Five strictly correlated electrons in a row of three model atoms

On a continuous line, the density ρ is a sum of normalized peaks, with weights 1 for exp(−2|x|), 3 for exp(−2|x − 5|) and 1 for exp(−|x − 8|). Pairs at distance d repel with w = 1/(d + 1). V is the least mean repulsion of any plan, a joint distribution of the five positions with density ρ.

Bounds on the repulsion are rounded outwards (lower ones down, upper ones up), but the terms of a sum to the nearest. Gaps come from the printed numbers.

Let N(x) be the mean number to the left of x. For falling, convex w, Seidl's plan is optimal (Colombo, De Pascale and Di Marino): draw t uniformly from (0, 1), and put the electrons where N(x) = t, t + 1, t + 2, t + 3 and t + 4. It keeps the count in every interval as steady as whole numbers allow. Here the electrons' territories meet at x = 2.16, 4.79, 5.19 and 6.37.

To bound its energy, cut t into K equal slices. Since w is convex, a pair's mean repulsion in a slice is at least w at its mean distance (Jensen), and at most the chord of w there, drawn across all distances that the positions' ranges allow (w at the least, if they are unbounded). For K = 5, with the chords from unrounded positions:
t | ranges of the positions | mean positions | repulsion ≥ | ≤
0 to 0.2 | −∞ to −0.46, 2.16 to 3.97, 4.79 to 4.88, 5.19 to 5.29, 6.37 to 7.18 | −0.959, 3.484, 4.835, 5.239, 6.763 | 0.1837 + 0.1472 + 0.1389 + 0.1147 + 0.4254 + 0.3630 + 0.2337 + 0.7123 + 0.3415 + 0.3962 ≥ 3.056 | 3.305
0.2 to 0.4 | −0.46 to −0.11, 3.97 to 4.32, 4.88 to 4.96, 5.29 to 5.43, 7.18 to 7.79 | −0.27, 4.17, 4.92, 5.36, 7.51 | 0.1838 + 0.1616 + 0.1508 + 0.1139 + 0.5714 + 0.4566 + 0.2304 + 0.6944 + 0.2786 + 0.3175 ≥ 3.159 | 3.189
0.4 to 0.6 | −0.11 to 0.11, 4.32 to 4.53, 4.96 to 5.03, 5.43 to 5.61, 7.79 to 8.23 | 0.000, 4.433, 4.991, 5.512, 8.008 | 0.1841 + 0.1669 + 0.1536 + 0.1110 + 0.6418 + 0.4810 + 0.2186 + 0.6575 + 0.2489 + 0.2860 ≥ 3.149 | 3.168
0.6 to 0.8 | 0.11 to 0.46, 4.53 to 4.67, 5.03 to 5.10, 5.61 to 5.88, 8.23 to 8.92 | 0.264, 4.605, 5.062, 5.731, 8.534 | 0.1872 + 0.1725 + 0.1546 + 0.1079 + 0.6863 + 0.4704 + 0.2029 + 0.5992 + 0.2236 + 0.2630 ≥ 3.067 | 3.091
0.8 to 1 | 0.46 to 2.16, 4.67 to 4.79, 5.10 to 5.19, 5.88 to 6.37, 8.92 to ∞ | 0.923, 4.733, 5.143, 6.093, 9.918 | 0.2079 + 0.1916 + 0.1621 + 0.1001 + 0.7092 + 0.4237 + 0.1617 + 0.5128 + 0.1732 + 0.2073 ≥ 2.849 | 3.064

Averaging over the slices, with the last upper bound standing for V in gap/V:
K | V ≥ | V ≤ | gap/V | time
1 | 2.99 | 5.75 | 90% | 0.02 s
2 | 3.03 | 3.50 | 15% | 0.02 s
5 | 3.0560 | 3.1634 | 3.5% | 0.04 s
20 | 3.0648 | 3.0775 | 0.41% | 0.1 s
100 | 3.06600 | 3.06724 | 0.040% | 0.6 s
500 | 3.066101 | 3.066256 | 0.0051% | 3 s

The dual certificate is the Kantorovich potential u, whose slope at x is the leftward force from the other electrons when one is at x. With u(−∞) = 0, uncertified and from unrounded positions:
x | ρ | N(x) | the others | u′ | u
−1 | 0.14 | 0.068 | 3.4, 4.8, 5.2, 6.6 | 0.09 | 0.63
0 | 1.0 | 0.500 | 4.4, 5.0, 5.5, 8.0 | 0.10 | 0.72
1 | 0.14 | 0.933 | 4.8, 5.2, 6.2, 10.0 | 0.12 | 0.83
2 | 0.027 | 0.996 | 4.8, 5.2, 6.4, 12.8 | 0.17 | 0.97
3 | 0.061 | 1.030 | −1.4, 4.8, 5.2, 6.5 | 0.24 | 1.16
4 | 0.42 | 1.212 | −0.4, 4.9, 5.3, 7.2 | 0.49 | 1.51
5 | 3.0 | 2.525 | 0.0, 4.5, 5.5, 8.1 | 0.04 | 2.06
6 | 0.47 | 3.865 | 0.7, 4.7, 5.1, 9.3 | −0.45 | 1.58
7 | 0.24 | 4.156 | −0.6, 3.8, 4.9, 5.3 | −0.31 | 1.21
8 | 0.51 | 4.496 | 0.0, 4.4, 5.0, 5.5 | −0.20 | 0.96
9 | 0.18 | 4.816 | 0.5, 4.7, 5.1, 5.9 | −0.15 | 0.78
10 | 0.068 | 4.932 | 1.0, 4.8, 5.2, 6.2 | −0.11 | 0.66
11 | 0.025 | 4.975 | 1.5, 4.8, 5.2, 6.3 | −0.08 | 0.56

Moving the peaks, with their shapes fixed (K = 200):
centres | V ≥ | V ≤
0, 2.5, 4 | 3.91716 | 3.91793
0, 3.75, 6 | 3.40538 | 3.40596
0, 7.5, 12 | 2.65561 | 2.65611
0, 10, 16 | 2.42449 | 2.42504